The transverse-field Ising model on a triangulated polyhedron with 14 vertices, at Γ = 3

With Pauli matrices on 14 sites, H = C − Γ Σ Xᵢ and C = Σ J ZᵢZⱼ over 36 bonds:
J = 2 on 1–3, 1–5, 11–13, 13–14
J = 1 on 1–2, 1–4, 2–5, 3–4, 3–7, 5–9, 6–14, 8–11, 10–11, 10–13, 12–13, 12–14
J = −1 on the path 4–5–…–10, 2–3, 2–6, 2–7, 3–8, 4–8, 4–9, 6–9, 6–10, 7–12, 7–14, 8–12, 9–11, 10–14, 11–12
Bound the lowest energy E₀.

Bounds are rounded outwards (lower ones down, upper ones up), and the values g(b) are rounded down before they are summed. Errors come from the printed bounds.

C is least, −24, in 2 configurations, such as {1,13} down, which frustrates 2–5, 3–4, 3–7, 5–9, 6–14, 8–11, 10–11, 12–14. So −24 − 14×3 = −66 ≤ E₀ ≤ −42, the energy with every X = 1. Give each site half of its bonds' energy, of size at most ½Σ|J|. Xᵢ anticommutes with that, so E₀ ≥ −4×√(3² + 2.5²) − 10×√(3² + 3²) ≥ −58.047. That ignores frustration. Sharing out only 0.8C, and bounding the rest by C's minimum, E₀ ≥ −0.2×24 − 4×√(3² + 2²) − 10×√(3² + 2.4²) ≥ −57.641.

No off-diagonal element is positive, so E₀ ≥ min Hψ/ψ over configurations, for any ψ > 0 (Barta). Take ψ = r^(C/2) with r = 0.8584. If flipping site i raises C by 2bᵢ, then Hψ/ψ = Σ g(bᵢ) with g(b) = −b/2 − 3×0.8584ᵇ, which is at least −4.201 at b = 6, −3.899 at 5, −3.629 at 4, −3.398 at 3, −3.211 at 2, −3.076 at 1, −3 at 0, −2.995 at −1, −3.072 at −2, −3.243 at −3, −3.526 at −4, −3.937 at −5, −4.499 at −6. The worst configuration at 8 of the 24 values of C:
C | configurations | down spins of the worst | Hψ/ψ
−24 | 2 | {1,13} | 2g(6) + 4g(4) + 4g(3) + 4g(2) ≥ −49.354
−20 | 12 | {2…12} | 2g(6) + g(5) + 2g(4) + 2g(3) + 5g(2) + g(1) + g(−2) ≥ −48.558
−18 | 40 | {1,2,13} | g(6) + 4g(4) + 3g(3) + 4g(2) + g(0) + g(−3) ≥ −47.998
−6 | 1392 | {3,4,5,7,13} | g(6) + 3g(4) + g(3) + g(2) + g(1) + 2g(0) + 2g(−1) + 2g(−2) + g(−6) ≥ −47.406
2 | 1648 | {2,3,4,5,7,8,9,10} | g(6) + g(4) + g(3) + g(2) + 2g(1) + 3g(0) + g(−2) + g(−3) + g(−4) + 2g(−6) ≥ −48.43
10 | 784 | {2,3,4,5,7,9,10} | g(6) + 3g(1) + 2g(0) + g(−1) + 2g(−2) + 3g(−4) + 2g(−6) ≥ −48.144
22 | 8 | {1,2,3,5,7,9} | g(1) + 3g(−1) + 2g(−2) + 5g(−4) + 3g(−6) ≥ −49.332
24 | 2 | {1…5,7,9} | 4g(−1) + 8g(−4) + 2g(−6) ≥ −49.186
The other 16 values of C give at least −48.959, so Barta's bound is E₀ ≥ −49.354.

The eigenvector certifies −45.76707 ≤ E₀ ≤ −45.76706. It has mean X ≈ 0.91, and weight ≈ 0.0082 on the 2 minima of C. Optimized Barta and Rayleigh bounds, with sizes counted after symmetry, and errors from that upper end relative to the 3.76706 that it gains below −42:
  log ψ ∝ C (1 parameter): −49.343 (95%) and −45.648 (3.2%)
  a weight per bond (9 parameters, 0.1 s): −47.569 (48%) and −45.695 (1.9%)
  + ZᵢZⱼ at distance 2 (21 parameters, 0.5 s): −46.271 (13%) and −45.7646 (0.065%)
  + all ZᵢZⱼ (25 parameters, 0.3 s): −46.205 (12%) and −45.7652 (0.049%)
  + any function of each bᵢ (39 parameters, 1 s): −45.932 (4.4%) and −45.7665 (0.015%)
Minimizing ⟨H⟩ subject only to ⟨O†O⟩ ≥ 0 needs no enumeration. It gives −46.047 (7.4%; 79 moments) with O spanned by 1 and single Paulis, −46.047 (7.4%; 300 moments) with bond ZZ too and −45.779 (0.32%; 2945 moments, 17 s) with all bond strings.

The two simple lower bounds at other fields, each retuned, with wC shared out among the sites and the rest bounded by C's minimum:
Γ | w | anticommutation ≥ | r | Barta ≥ | E₀ ≤
0.25 | 0.05 | −26.84 | 0.55 | −24.58 | −24.14
1 | 0.25 | −35.22 | 0.714 | −28.80 | −26.34
10 | 1 | −145.64 | 0.9518 | −142.43 | −141.17